Density-matrix bounds for nitrous acid (HONO) as N–O1–H bends, (8e, 8o)

The model geometry is planar Cs, with these bond lengths in Å: N–O1 1.34; N–O2 1.18; O1–H 0.98. Angles: O2–N–O1 114°, H–O1–N 106°. Dihedral: H–O1–N–O2 0°. From there the angle N–O1–H is set to θ = 90°, 105°, 120°, 135°, 150°, 165° and 180°, the two arms turning rigidly in the molecular plane. At each point H is the Coulomb Hamiltonian of 8 electrons in the 8 natural orbitals of a ¹A′ CASSCF/cc-pVDZ solution, with 8 inner orbitals (7 a′, 1 a″) kept full. This finite model is defined by its integrals in double precision, and its lower bounds say nothing about the continuum.

Orbitals at 105° (Cs labels; main atomic weights):
1 (a′): σ(O1–H); O1 2p 54%, H 1s 17%
2 (a′): σ(N–O2); O2 2p 42%, N 2p 30%
3 (a′): σ(N–O1); O1 2p 51%, N 2p 36%
4 (a″): π(N–O2); O2 2p 62%, N 2p 36%
5 (a″): π*(N–O2); N 2p 55%, O2 2p 37%
6 (a′): σ*(N–O); N 2p 29%, O1 2p 23%, N 2s 22%
7 (a′): σ*(N–O); N 2p 44%, O2 2p 18%, O1 2p 15%
8 (a′): σ*(O1–H); H 1s 52%, O1 2p 16%, non-valence 12%

E(θ) is H's lowest singlet eigenvalue, in millihartree (mEh) from −204.658 hartree. The correlation energy will mean its depth below the restricted Hartree–Fock solution of H that is reached from Φ, the closed-shell determinant of these orbitals with most weight in that state. How do the lower bounds hold up along this path, and do MP2 or coupled cluster fall below them?

Energy bounds are rounded outwards (lower ones down, upper ones up), and MP2, CCSD and CCSD(T) energies towards E. The bounds' gaps, and the percentages that follow, come from the printed numbers.

⟨H⟩ is linear in the one- and two-electron density matrices (the moments), so its minimum under conditions that every state obeys is a lower bound, here certified in interval arithmetic. The minimizing moments are called the optimum. With annihilators a, occupations n = a†a and their total N, ⟨B†B⟩ ≥ 0 for any linear combination B of monomials aa (D), a†a† (Q) or a†a (G). For aaa (T1) or a†aa (T2), the three-electron terms cancel in ⟨B†B + BB†⟩ ≥ 0. The moments are spin-invariant, and obey the sum rules ⟨X(N − 8)⟩ = ⟨XS_z⟩ = 0 for X = 1 or a†a.

Full CI gives the trial state Ψ (¹A′), which is numerically exact, so the gaps below are the lower bounds' own slack.
θ | natural occupations | weight of Φ | correlation energy | E ≤
90° | 1.98 1.97 1.97 1.93 0.07 0.03 0.02 0.02 | 0.93 | 150 | −138.680
105° | 1.98 1.97 1.97 1.93 0.07 0.03 0.02 0.02 | 0.93 | 149 | −149.166
120° | 1.98 1.97 1.97 1.93 0.07 0.03 0.02 0.02 | 0.93 | 147 | −142.676
135° | 1.98 1.98 1.97 1.92 0.08 0.03 0.02 0.02 | 0.93 | 146 | −124.778
150° | 1.98 1.98 1.97 1.92 0.08 0.03 0.02 0.02 | 0.93 | 144 | −100.855
165° | 1.98 1.98 1.97 1.92 0.08 0.03 0.02 0.02 | 0.93 | 140 | −77.536
180° | 1.99 1.98 1.97 1.92 0.08 0.03 0.02 0.01 | 0.93 | 136 | −63.946

Lower bounds, with each gap as a share of the correlation energy:
θ | DQ | DQG | DQG+T1 | DQG+T1+T2
90° | −770 (421%) | −147.70 (6.0%) | −141.78 (2.1%) | −139.173 (0.33%)
105° | −780 (423%) | −157.96 (5.9%) | −152.09 (2.0%) | −149.628 (0.31%)
120° | −770 (427%) | −151.29 (5.9%) | −145.52 (1.9%) | −143.118 (0.30%)
135° | −735 (418%) | −133.20 (5.8%) | −127.62 (1.9%) | −125.207 (0.29%)
150° | −671 (396%) | −109.11 (5.7%) | −103.69 (2.0%) | −101.271 (0.29%)
165° | −579 (358%) | −85.70 (5.8%) | −80.37 (2.0%) | −77.942 (0.29%)
180° | −506 (325%) | −71.50 (5.6%) | −66.75 (2.1%) | −64.352 (0.30%)
mean seconds | 0.2 | 0.4 | 0.9 | 7.1

Next is the DQG optimum, uncertified. An eigenvalue is the least value of a condition's mean square over B with coefficients of norm 1 (– if above −10⁻⁵).
θ | DQG gap | largest difference from Ψ's occupations | T1 eigenvalue | T2 eigenvalue | gap closed by T1
90° | 9.02 | 0.0086 | −0.0069 | −0.015 | 66%
105° | 8.794 | 0.0085 | −0.0073 | −0.013 | 67%
120° | 8.614 | 0.0086 | −0.0073 | −0.011 | 67%
135° | 8.422 | 0.0086 | −0.0073 | −0.011 | 66%
150° | 8.255 | 0.0087 | −0.0070 | −0.010 | 66%
165° | 8.164 | 0.0086 | −0.0062 | −0.0095 | 65%
180° | 7.554 | 0.0088 | −0.0048 | −0.0089 | 63%

At 90°, where the DQG gap is largest in mEh, Ψ has the leading weights |22220000⟩ 0.926, |22202000⟩ 0.027, |22020200⟩ 0.0069 (digits are occupations of that point's natural orbitals, in order). The DQG optimum violates T1, for example on orbitals 3 [σ(N–O1)], 5 [π*(N–O2)], 6 [σ*(N–O1)], 7 [σ*(N–O2, O1–H)] and 8 [σ*(N–O, O–H)]. Take B₁ = a₈↑a₅↓a₃↑, B₂ = a₇↑a₅↓a₃↑ and B₃ = a₆↑a₅↓a₃↑ (braces are anticommutators).
rounded mean of | Ψ | DQG
{B₁†, B₁} = n₃↑n₅↓n₈↑ + (1−n₃↑)(1−n₅↓)(1−n₈↑) = 1 − n₃↑ − n₅↓ − n₈↑ + n₃↑n₅↓ + n₃↑n₈↑ + n₅↓n₈↑ | 0.0146 | 0.0137
{B₂†, B₂} = n₃↑n₅↓n₇↑ + (1−n₃↑)(1−n₅↓)(1−n₇↑) | 0.0145 | 0.0111
{B₃†, B₃} = n₃↑n₅↓n₆↑ + (1−n₃↑)(1−n₅↓)(1−n₆↑) | 0.0057 | 0.0024
{B₁†, B₂} = [n₃↑n₅↓ − (1−n₃↑)(1−n₅↓)]a†₈↑a₇↑ = −(1 − n₃↑ − n₅↓)a†₈↑a₇↑ | 0.0010 | −0.0041
{B₁†, B₃} = [n₃↑n₅↓ − (1−n₃↑)(1−n₅↓)]a†₈↑a₆↑ = −(1 − n₃↑ − n₅↓)a†₈↑a₆↑ | 0.0035 | 0.0039
{B₂†, B₃} = [n₃↑n₅↓ − (1−n₃↑)(1−n₅↓)]a†₇↑a₆↑ = −(1 − n₃↑ − n₅↓)a†₇↑a₆↑ | 0.0066 | 0.0054
For B = B₁ + B₂ − 2B₃, the last column gives ⟨B†B + BB†⟩ = 0.0137 + 0.0111 + 4×0.0024 − 2×0.0041 − 4×0.0039 − 4×0.0054 = −0.0110, against 0.0135 in Ψ. Alone, this 3×3 block gives E ≥ −147.67, closing 0.3% of the gap.

That optimum also violates T2, for example on orbitals 3 [σ(N–O1)], 4 [π(N–O2)], 6 [σ*(N–O1)] and 7 [σ*(N–O2, O1–H)]. Take B₁ = a†₄↓a₇↑a₃↑ and B₂ = a†₄↓a₆↑a₃↑.
rounded mean of | Ψ | DQG
{B₁†, B₁} = n₃↑(1−n₄↓)n₇↑ + (1−n₃↑)n₄↓(1−n₇↑) = n₄↓ − n₃↑n₄↓ + n₃↑n₇↑ − n₄↓n₇↑ | 0.0143 | 0.0114
{B₂†, B₂} = n₃↑(1−n₄↓)n₆↑ + (1−n₃↑)n₄↓(1−n₆↑) | 0.0055 | 0.0014
{B₁†, B₂} = [n₃↑(1−n₄↓) − (1−n₃↑)n₄↓]a†₇↑a₆↑ = (n₃↑ − n₄↓)a†₇↑a₆↑ | 0.0066 | 0.0061
In the last column the cross term's size exceeds the Cauchy–Schwarz limit √(0.0114×0.0014) = 0.0040. For B = B₁ − 2B₂, ⟨B†B + BB†⟩ = 0.0114 + 4×0.0014 − 4×0.0061 = −0.0074, against 0.0099 in Ψ. Alone, this 2×2 block gains next to nothing.

At 105°, Ψ has the leading weights |22220000⟩ 0.927, |22202000⟩ 0.028, |21211010⟩ 0.0051. The DQG optimum violates T2, for example on orbitals 3 [σ(N–O1)], 4 [π(N–O2)] and 6, 7 [σ*(N–O)]. Take B₁ = a†₄↓a₇↑a₃↑ and B₂ = a†₄↓a₆↑a₃↑.
rounded mean of | Ψ | DQG
{B₁†, B₁} = n₃↑(1−n₄↓)n₇↑ + (1−n₃↑)n₄↓(1−n₇↑) = n₄↓ − n₃↑n₄↓ + n₃↑n₇↑ − n₄↓n₇↑ | 0.0114 | 0.0060
{B₂†, B₂} = n₃↑(1−n₄↓)n₆↑ + (1−n₃↑)n₄↓(1−n₆↑) | 0.0070 | 0.0035
{B₁†, B₂} = [n₃↑(1−n₄↓) − (1−n₃↑)n₄↓]a†₇↑a₆↑ = (n₃↑ − n₄↓)a†₇↑a₆↑ | 0.0073 | 0.0068
In the last column the cross term's size exceeds the Cauchy–Schwarz limit √(0.0060×0.0035) = 0.0046. For B = B₁ − B₂, ⟨B†B + BB†⟩ = 0.0060 + 0.0035 − 2×0.0068 = −0.0041, against 0.0038 in Ψ. Alone, this 2×2 block gives E ≥ −157.91, closing 0.6% of the gap.

That optimum also violates T1, for example on orbitals 4 [π(N–O2)], 5 [π*(N–O2)] and 8 [σ*(O1–H)]. Take B₁ = a₈↑a₅↓a₅↑ and B₂ = a₈↑a₄↓a₄↑.
rounded mean of | Ψ | DQG
{B₁†, B₁} = n₅↑n₅↓n₈↑ + (1−n₅↑)(1−n₅↓)(1−n₈↑) = 1 − n₅↑ − n₅↓ − n₈↑ + n₅↑n₅↓ + n₅↑n₈↑ + n₅↓n₈↑ | 0.9466 | 0.9559
{B₂†, B₂} = n₄↑n₄↓n₈↑ + (1−n₄↑)(1−n₄↓)(1−n₈↑) | 0.0394 | 0.0302
{B₁†, B₂} = [n₈↑ + (1−n₈↑)]a†₅↑a†₅↓a₄↓a₄↑ = a†₅↑a†₅↓a₄↓a₄↑ | −0.1676 | −0.1754
In the last column the cross term's size exceeds the Cauchy–Schwarz limit √(0.9559×0.0302) = 0.1699. For B = B₁ + 5B₂, ⟨B†B + BB†⟩ = 0.9559 + 25×0.0302 − 10×0.1754 = −0.0431, against 0.2556 in Ψ. Alone, this 2×2 block gains next to nothing.

At 180°, Ψ has the leading weights |22220000⟩ 0.933, |22202000⟩ 0.030, |22111100⟩ 0.010. The DQG optimum violates T1, for example on orbitals 1 [on O1], 4 [π(N–O2)], 5 [π*(N–O2)] and 8 [outer O1 p]. Take B₁ = a₈↓a₄↑a₁↑ and B₂ = a₅↑a₄↓a₄↑.
rounded mean of | Ψ | DQG
{B₁†, B₁} = n₁↑n₄↑n₈↓ + (1−n₁↑)(1−n₄↑)(1−n₈↓) = 1 − n₁↑ − n₄↑ − n₈↓ + n₁↑n₄↑ + n₁↑n₈↓ + n₄↑n₈↓ | 0.0025 | 0.0006
{B₂†, B₂} = n₄↑n₄↓n₅↑ + (1−n₄↑)(1−n₄↓)(1−n₅↑) | 0.0004 | 0.0003
{B₁†, B₂} = −[n₄↑ + (1−n₄↑)]a†₁↑a†₈↓a₅↑a₄↓ = −a†₁↑a†₈↓a₅↑a₄↓ | 0.0000 | 0.0018
In the last column the cross term's size exceeds the Cauchy–Schwarz limit √(0.0006×0.0003) = 0.0004. For B = B₁ − B₂, ⟨B†B + BB†⟩ = 0.0006 + 0.0003 − 2×0.0018 = −0.0027, against 0.0029 in Ψ. Alone, this 2×2 block gives E ≥ −71.48, closing 0.3% of the gap.

MP2, CCSD (iterated from the CISD amplitudes) and CCSD(T) are floating-point values for the same H, on the restricted Hartree–Fock solution that Φ relaxes to.
θ | HOMO–LUMO gap (hartree) | MP2 | CCSD | CCSD(T)
90° | 0.84 | −111.6 | −137.50 | −138.06
105° | 0.84 | −122.0 | −148.04 | −148.56
120° | 0.83 | −115.6 | −141.58 | −142.08
135° | 0.83 | −98.2 | −123.69 | −124.18
150° | 0.83 | −75.1 | −99.77 | −100.25
165° | 0.83 | −53.2 | −76.46 | −76.94
180° | 0.83 | −41.4 | −62.92 | −63.36
All the values shown lie above the upper bounds, and so above E.

One point's lower bound and another's upper bound enclose E(180°) − E(105°), which the trial energies put at 85.22.
conditions | at least | at most | width over that
DQG | −71.50 − (−149.166) = 77.666 | −63.946 − (−157.96) = 94.014 | 19%
DQG+T1 | −66.75 − (−149.166) = 82.416 | −63.946 − (−152.09) = 88.144 | 6.7%
DQG+T1+T2 | −64.352 − (−149.166) = 84.814 | −63.946 − (−149.628) = 85.682 | 1.0%
DQG+T1 proves that 105° is the lowest of these points in this orbital space, whereas DQG cannot rule out 120°.